OHe⁹⁺ at a bond length of 0.1: a lower bound from the local energy, built term by term

An electron moves around two fixed nuclei on the z axis: A, of charge 8, at z = −0.05, and B, of charge 2, at z = 0.05. Its distances are a from A and b from B. E is the ground-state energy. In atomic units, without the constant Coulomb energy between A and B,
  H = −∇²/2 + V, with V = −8/a − 2/b.
A large variational calculation gives E ≈ −45.7273 (computed), and the continuum starts at 0. The task is to prove a lower bound without a basis set.

The configurations are |a − b| ≤ 0.1 ≤ a + b. Let c = (a² + b² − 0.01)/(2ab), the cosine of the angle between the directions to A and B. The lowest state is unique and has no nodes, so it is a function of a and b. With Δ = ∇²,
  |∇a|² = 1, |∇b|² = 1, ∇a·∇b = c, Δa = 2/a, Δb = 2/b.

The local energy of φ = exp(−S) is
  W = Hφ/φ = V + ΔS/2 − |∇S|²/2.
For any state ψ of this form, integration by parts gives ⟨ψ|H − W|ψ⟩ = ∫|∇ψ − ψ∇φ/φ|²/2 ≥ 0, so E ≥ inf W (Barta's inequality). Here S must be finite inside the region. It may have cusps, but no kink across a surface, which would add a delta function to W. W is concave in the coefficients of S, so optimizing them is a convex problem with one constraint for each configuration, and only a few constraints are active. Adding a multiple of f to S changes W at the rate Δf/2 − ∇S·∇f. It can raise the best bound by at most its coefficient times the sum of these rates, weighted by the active constraints' Lagrange multipliers. Limits are for ε → 0⁺. Where W diverges, the constraint is that its leading coefficient is not negative, and the rates are those of that coefficient. The rates use the printed coefficients. Multipliers and optimized values are only computed. The multipliers add up to 1, apart from those where W diverges, and negligible ones are left out. “Proved” means that W ≥ the bound, with its denominators cleared, was verified rigorously for all configurations by Bernstein subdivision. Proved bounds are rounded down, and the gaps and their percentages come from the bounds and E as printed.

Start with S = αa + βb, for which
  W = (α − 8)/a + (β − 2)/b − α²/2 − β²/2 − αβc.
With β = 2 and α = 8, E ≥ −50 is proved, which leaves a gap of 4.3 to the computed E.
At the optimum, the active constraints are:
  (1) a = 0.2, b = 0.3 (on the axis, on the side of A): W = −α²/2 − αβ − β²/2 + 5α + 10β/3 − 140/3, multiplier 1
  (2) a = 0.1 + ε, b = ε (at B): εW → β − 2, multiplier 6.7
  (3) a = ε, b = 0.1 + ε (at A): εW → α − 8, multiplier 5
Constraint (1) lies on a = b − 0.1, where
  W = (β − 2)/b − (α + β)²/2 + 10(α − 8)/(10b − 1).

Each new term comes from a scan of simple ones, with constants sized from the variational wave function. Every candidate in turn is added, with all the coefficients roughly optimized, and one is picked by how much of the gap it closes, with a penalty for a long Δf. The other candidates shown are sampled afterwards, favouring those that gain, but leaving out any that beat it or nearly tie. Pairs of the candidates shown are tried too, though some may be skipped. A pair is kept only if it looks clearly better than those tried that include the term picked and have no tiny coefficient. The search also tries dropping a term that it added earlier, or changing any constant in it. These tries are reported only when they are adopted.

Round 1. About 55 candidates are tried for a term γf, including these:
  f = ln(0.03 + a²), Δf = 6/(0.03 + a²) − 4a²/(0.03 + a²)².
  f = ln(0.01 + (a − b)²), Δf = 4(a − b)/(a(0.01 + (a − b)²)) − 4(a − b)/(b(0.01 + (a − b)²)) + 4(1 − c)/(0.01 + (a − b)²) + 8(a − b)²(c − 1)/(0.01 + (a − b)²)².
  f = ln(0.5 + a), Δf = 2/(a(0.5 + a)) − 1/(0.5 + a)².
  f = ln(0.4 − a + b), Δf = −2/(a(0.4 − a + b)) + 2/(b(0.4 − a + b)) + 2(c − 1)/(0.4 − a + b)².
  f = ln(0.05 + a), Δf = 2/(a(0.05 + a)) − 1/(0.05 + a)².
  f = (a − b)², Δf = 12 − 4a/b − 4b/a − 4c.
With all the coefficients optimized again:
  f | rates at (1), (2), (3) | weighted sum | best γ | bound
  ln(0.03 + a²) | −31, 0, 0 | −31 | no gain (meaning under about 1% of what is left to gain)
  ln(0.01 + (a − b)²) | −17, −10, −10 | −130 | −0.036 | −47.1
  ln(0.5 + a) | −8.2, 0, 2 | 1.8 | no gain
  ln(0.4 − a + b) | −3.3, 3.3, −2 | 8.8 | 0.79 | −46.5
  ln(0.05 + a) | −28, 0, 20 | 72 | no gain
  (a − b)² | −0.33, −0.2, −0.2 | −2.7 | −2.4 | −46.6
Keep ln(0.4 − a + b), so that S = αa + βb + γ ln(0.4 − a + b).
With γ = 0.8, β = −0.35 and α = 9.74, E ≥ −46.51 is proved, which leaves a gap of 0.78.
At the optimum, the active constraints are:
  (1) a = 0.138, b = 0.115 (on the side of B): multiplier 0.69
  (2) a = 0.077, b = 0.177 (on the axis, on the side of A): multiplier 0.31

Round 2. About 55 candidates are tried for a term δf, including these:
  f = ln(0.1 + a²), Δf = 6/(0.1 + a²) − 4a²/(0.1 + a²)².
  f = ln(0.2 + a), Δf = 2/(a(0.2 + a)) − 1/(0.2 + a)².
  f = a², Δf = 6. It makes ε²W → −2δ² at a = 1/ε + 0.1, b = 1/ε, so δ = 0.
  f = 1/(a + b), Δf = −1/(50ab(a + b)³).
  f = ln(0.1 + ab), Δf = 2a/(b(0.1 + ab)) + 2b/(a(0.1 + ab)) + 2c/(0.1 + ab) − a²/(0.1 + ab)² − b²/(0.1 + ab)² − 2abc/(0.1 + ab)².
  f = (a − b)².
  f = ln(a + b), Δf = 2/(a(a + b)) + 2/(b(a + b)) − 2(1 + c)/(a + b)².
With all the coefficients optimized again:
  f | rates at (1), (2) | weighted sum | best δ | bound
  ln(0.1 + a²) | 2.0, 14 | 5.7 | 0.088 | −46.25
  ln(0.2 + a) | −9.2, 6.5 | −4.3 | −0.077 | −46.26
  1/(a + b) | 210, 250 | 220 | 0.0014 | −46.20
  ln(0.1 + ab) | 4.3, 9.4 | 5.9 | 0.11 | −45.95
  (a − b)² | 0.45, −1.5 | −0.15 | −0.81 | −46.41
  ln(a + b) | −27, −32 | −29 | −0.018 | −46.01
Keep ln(0.1 + ab), so that S = αa + βb + γ ln(0.4 − a + b) + δ ln(0.1 + ab).
With δ = 0.11, γ = 0.67, β = −0.19 and α = 9.27, E ≥ −45.95 is proved, which leaves a gap of 0.22.
At the optimum, the active constraints are:
  (1) a = 0.21, b = 0.31 (on the axis, on the side of A): multiplier 0.5
  (2) a = 0.1, b = 0.077 (on the side of B): multiplier 0.39
  (3) a = 0.042, b = 0.142 (on the axis, on the side of A): multiplier 0.11

Round 3. About 55 candidates are tried for a term ηf, including these:
  f = ln(0.1 + a²).
  f = ln(a + b).
  f = (a − b)³, Δf = −6a²/b + 30a + 6b²/a − 30b − 12ac + 12bc.
  f = ln(a² + b²), Δf = 12/(a² + b²) − 4a²/(a² + b²)² − 4b²/(a² + b²)² − 8abc/(a² + b²)².
  f = ln(0.3 + a − b), Δf = 2/(a(0.3 + a − b)) − 2/(b(0.3 + a − b)) + 2(c − 1)/(0.3 + a − b)².
  f = 1/(a + b).
One more from the sample is left out, because its weighted sum of rates is unreliable.
With all the coefficients optimized again:
  f | rates at (1), (2), (3) | weighted sum | best η | bound
  ln(0.1 + a²) | −11, 11, 21 | 1.1 | 0.011 | −45.936
  ln(a + b) | −28, 13, 7.8 | −8.1 | −0.0097 | −45.869
  (a − b)³ | 0.046, 0.074, 0.50 | 0.11 | 0.97 | −45.892
  ln(a² + b²) | −55, 57, −23 | −7.8 | −0.0027 | −45.933
  ln(0.3 + a − b) | 7.7, −26, 84 | 3.0 | 0.041 | −45.895
  1/(a + b) | 69, 180, 280 | 140 | 0.00051 | −45.881
Keep ln(a + b), so that S = αa + βb + γ ln(0.4 − a + b) + δ ln(0.1 + ab) + η ln(a + b).
With η = −0.01, δ = 0.061, γ = 0.71, β = −0.2 and α = 9.461, E ≥ −45.873 is proved, which leaves a gap of 0.15.
At the optimum, the active constraints are:
  (1) a = 0.17, b = 0.27 (on the axis, on the side of A): multiplier 0.55
  (2) a = 0.103, b = 0.08 (on the side of B): multiplier 0.29
  (3) a = 0.052, b = 0.152 (on the axis, on the side of A): multiplier 0.12
  (4) a = 0.0615, b = 0.0385 (between A and B, on the side of B): multiplier 0.04

Round 4. About 55 candidates are tried for a term ζf, including these:
  f = ln(0.3 + a − b).
  f = (a − b)².
  f = (a − b)³.
  f = a². It makes ε²W → −2ζ² at a = 1/ε + 0.1, b = 1/ε, so ζ = 0.
  f = ln(3/1000 + (a − b)²), Δf = 4(a − b)/(a(3/1000 + (a − b)²)) − 4(a − b)/(b(3/1000 + (a − b)²)) + 4(1 − c)/(3/1000 + (a − b)²) + 8(a − b)²(c − 1)/(3/1000 + (a − b)²)².
  f = ln(0.1 + a²).
With all the coefficients optimized again:
  f | rates at (1), (2), (3), (4) | weighted sum | best ζ | bound
  ln(0.3 + a − b) | 11, −25, 63, −86 | 2.9 | 0.042 | −45.801
  (a − b)² | −0.44, 0.87, −2.5, 3.0 | −0.17 | −0.73 | −45.784
  (a − b)³ | 0.065, 0.070, 0.38, 0.24 | 0.11 | 1.0 | −45.796
  ln(3/1000 + (a − b)²) | −34, 150, −190, 510 | 22 | 0.00030 | −45.863
  ln(0.1 + a²) | −5.0, 10, 19, 21 | 3.3 | 0.0051 | −45.862
Keep (a − b)², so that S = αa + βb + γ ln(0.4 − a + b) + δ ln(0.1 + ab) + η ln(a + b) + ζ(a − b)².
With ζ = −0.7, η = −0.0104, δ = 0.0615, γ = 0.445, β = 0.447 and α = 8.806, E ≥ −45.787 is proved, which leaves a gap of 0.060.
At the optimum, the active constraints are:
  (1) a = 0.184, b = 0.273 (on the side of A): multiplier 0.49
  (2) a = 0.13, b = 0.075 (on the side of B): multiplier 0.27
  (3) a = 0.073, b = 0.128 (on the side of A): multiplier 0.2
  (4) a = 0.0245, b = 0.0755 (between A and B, on the side of A): multiplier 0.04

Round 5. About 50 candidates are tried for a term κf, including these:
  f = ln(0.15 − a + b), Δf = −2/(a(0.15 − a + b)) + 2/(b(0.15 − a + b)) + 2(c − 1)/(0.15 − a + b)².
  f = ab/(1 + a + b), Δf = 2a/(b(1 + a + b)) + 2b/(a(1 + a + b)) + 2c/(1 + a + b) − 2a(2 + c)/(1 + a + b)² − 2b(2 + c)/(1 + a + b)² + 4ab(1 + c)/(1 + a + b)³.
  f = ln(0.01 + (a − b)²).
  f = ln(0.05 + b), Δf = 2/(b(0.05 + b)) − 1/(0.05 + b)².
  f = 1/(a + b).
  f = a²/(0.01 + a²), Δf = 6/(0.01 + a²) − 14a²/(0.01 + a²)² + 8a⁴/(0.01 + a²)³.
With all the coefficients optimized again:
  f | rates at (1), (2), (3), (4) | weighted sum | best κ | bound
  ln(0.15 − a + b) | −7.2, 41, −26, −120 | −2.5 | −0.0037 | −45.779
  ab/(1 + a + b) | −0.90, 0.95, 0.89, 1.8 | 0.066 | 0.38 | −45.775
  ln(0.01 + (a − b)²) | −16, −35, 1.7, 69 | −14 | −0.00084 | −45.776
  ln(0.05 + b) | −22.0, 21.8, −7.31, 126 | −1.3 | no gain
  1/(a + b) | 87, 240, 240, −5400 | −61 | −0.00060 | −45.765
  a²/(0.01 + a²) | −18, −24, 14, 220 | −3.7 | −0.00030 | −45.783
Keep 1/(a + b), so that S = αa + βb + γ ln(0.4 − a + b) + δ ln(0.1 + ab) + η ln(a + b) + ζ(a − b)² + κ/(a + b).
With κ = −0.0006, ζ = −0.75, η = −0.0214, δ = 0.0325, γ = 0.45, β = 0.5 and α = 8.8832, E ≥ −45.766 is proved, which leaves a gap of 0.039.

In all, S = 8.8832a + 0.5b + 0.45 ln(0.4 − a + b) + 0.0325 ln(0.1 + ab) − 0.0214 ln(a + b) − 0.75(a − b)² − 0.0006/(a + b)
gives E ≥ −45.766. The gap is 0.91% of the first one, and 0.085% of the binding energy. Optimized, all the terms give −45.765, and leaving out one that was added earlier would give:
  without ln(0.4 − a + b): −45.99
  without ln(0.1 + ab): −45.771
  without ln(a + b): −45.808
  without (a − b)²: −45.860